O(4) quantum rotors on the honeycomb lattice

Each site of the infinite honeycomb lattice has a unit vector n with 4 components, whose squared angular momentum L² has levels l(l + 2). A site has 3 neighbours.
H = ½ Σ L_i² − 16 Σ_⟨ij⟩ n_i·n_j.
Bound the ground-state energy per site, e.

Bounds are rounded outwards (lower ones down, upper ones up). Gaps come from the printed bounds.

Write the coupling as −24n·γn, where the matrix γ has 1/3 on bonds. Then −1 ≤ γ ≤ 1, and dropping L² gives e ≥ −24. Next give each bond the share |γ_ij| of its ends' kinetic energy. Its ground state is rotation invariant, and there it is |γ_ij| times the pendulum L² − 48 cos θ, with cos θ = n_i·n_j, which is tridiagonal on the zonal harmonics C_l, since cos θ C_l = ((l + 2)C_(l+1) + l C_(l−1))/(2l + 2). Its off-diagonal entries are negative, so putting any positive numbers in place of the C_l bounds it by the least ratio of a row's value to its C_l. Successive ratios C_l/C_(l−1) = 0.719, 0.583, 0.476, 0.393, 0.338, 0.373, 1, 1, … give at least −34.68. The shares add up to ½ per site, so e ≥ −17.340.

Completing a square gives L_i² ≥ div F_i − F_i² for any tangent field F_i. For a matrix B = b(γ), let F_i be the part of (Bn)_i tangent to the sphere, and s = n_i·(Bn)_i. Then L_i² ≥ 3(B_ii − s) + s² − (Bn)_i², and s² − 3s ≥ −9/4. What is left of H is a quadratic form in unit vectors, which its extreme eigenvalue bounds, so
e ≥ (3/2) tr b − 9/8 − ½ max(b² + 48γ),
with the trace taken per site and the maximum over −1 ≤ γ ≤ 1. Closed walks give tr γ² = 3/3² = 1/3, tr γ⁴ = 15/3⁴ and tr γ⁶ = 93/3⁶, while tr γ = tr γ³ = tr γ⁵ = 0.
b = 5.32 − 4.51γ has tr b = 5.32 and b² + 48γ = 28.3024 + 0.0136γ + 20.3401γ² ≤ 48.657, so e ≥ −17.474.
b = 6.79 − 4.33γ − 2γ² has tr b = 1837/300 and b² + 48γ = 46.1041 − 10.8014γ − 8.4111γ² + 17.32γ³ + 4γ⁴ ≤ 48.212, so e ≥ −16.046.
b = 6.93 − 3.46γ − 1.89γ² − 1.3γ³ has tr b = 6.3 and b² + 48γ = 48.0249 + 0.0444γ − 14.2238γ² − 4.9392γ³ + 12.5681γ⁴ + 4.914γ⁵ + 1.69γ⁶ ≤ 48.079, so e ≥ −15.715.
The spherical model's b = √(48 − 48γ) has tr b ≥ 6.5425 by Gauss quadrature, so e ≥ −15.312, which is the spin-wave energy less 9/8.

From above, independent rotors with |ψ|² = exp(κ cos θ) have ⟨cos θ⟩ = m(κ) = I₂(κ)/I₁(κ) and energy (3/8)κm − 24m². At κ = 13, m = 0.88703 and e ≤ −14.559. If |ψ|² is the distribution of the directions of correlated Gaussian vectors, the bound is only −13.000.

The table collects the lower bounds, by the degree of b. Gaps to −14.559 are relative to the best trial state's zero-point energy, −14.559 + 24 = 9.441.
method | e ≥ | gap | seconds
single bonds | −17.340 | 29% | –
degree 1 | −17.474 | 31% | 0.002
degree 2 | −16.046 | 16% | 0.003
degree 3 | −15.715 | 12% | 0.005
degree 5 | −15.428 | 9.2% | 0.009
degree 8 | −15.351 | 8.4% | 0.04
square root | −15.312 | 8.0% | 0.04
So −15.312 ≤ e ≤ −14.559. Second-order perturbation theory gives −(3/2 × 256)/12 ≈ −32.000, below the proved floor. Spin waves give −24 + 3/2 × 6.543 ≈ −14.19, above a trial state.

With the coupling scaled, and the better lower bound's gap relative to the size of the upper bound:
factor | e ≥ (bonds) | e ≥ (square root) | e ≤ | state | gap
1/8 | −1.072 | −0.656 | −0.389 | Gaussian | 69%
1/4 | −3.00 | −2.22 | −1.77 | product | 25%
1/2 | −7.48 | −6.19 | −5.61 | product | 10%
2 | −38.30 | −35.25 | −34.24 | product | 2.9%
4 | −81.99 | −77.50 | −76.15 | product | 1.8%
16 | −355.50 | −345.87 | −343.37 | product | 0.73%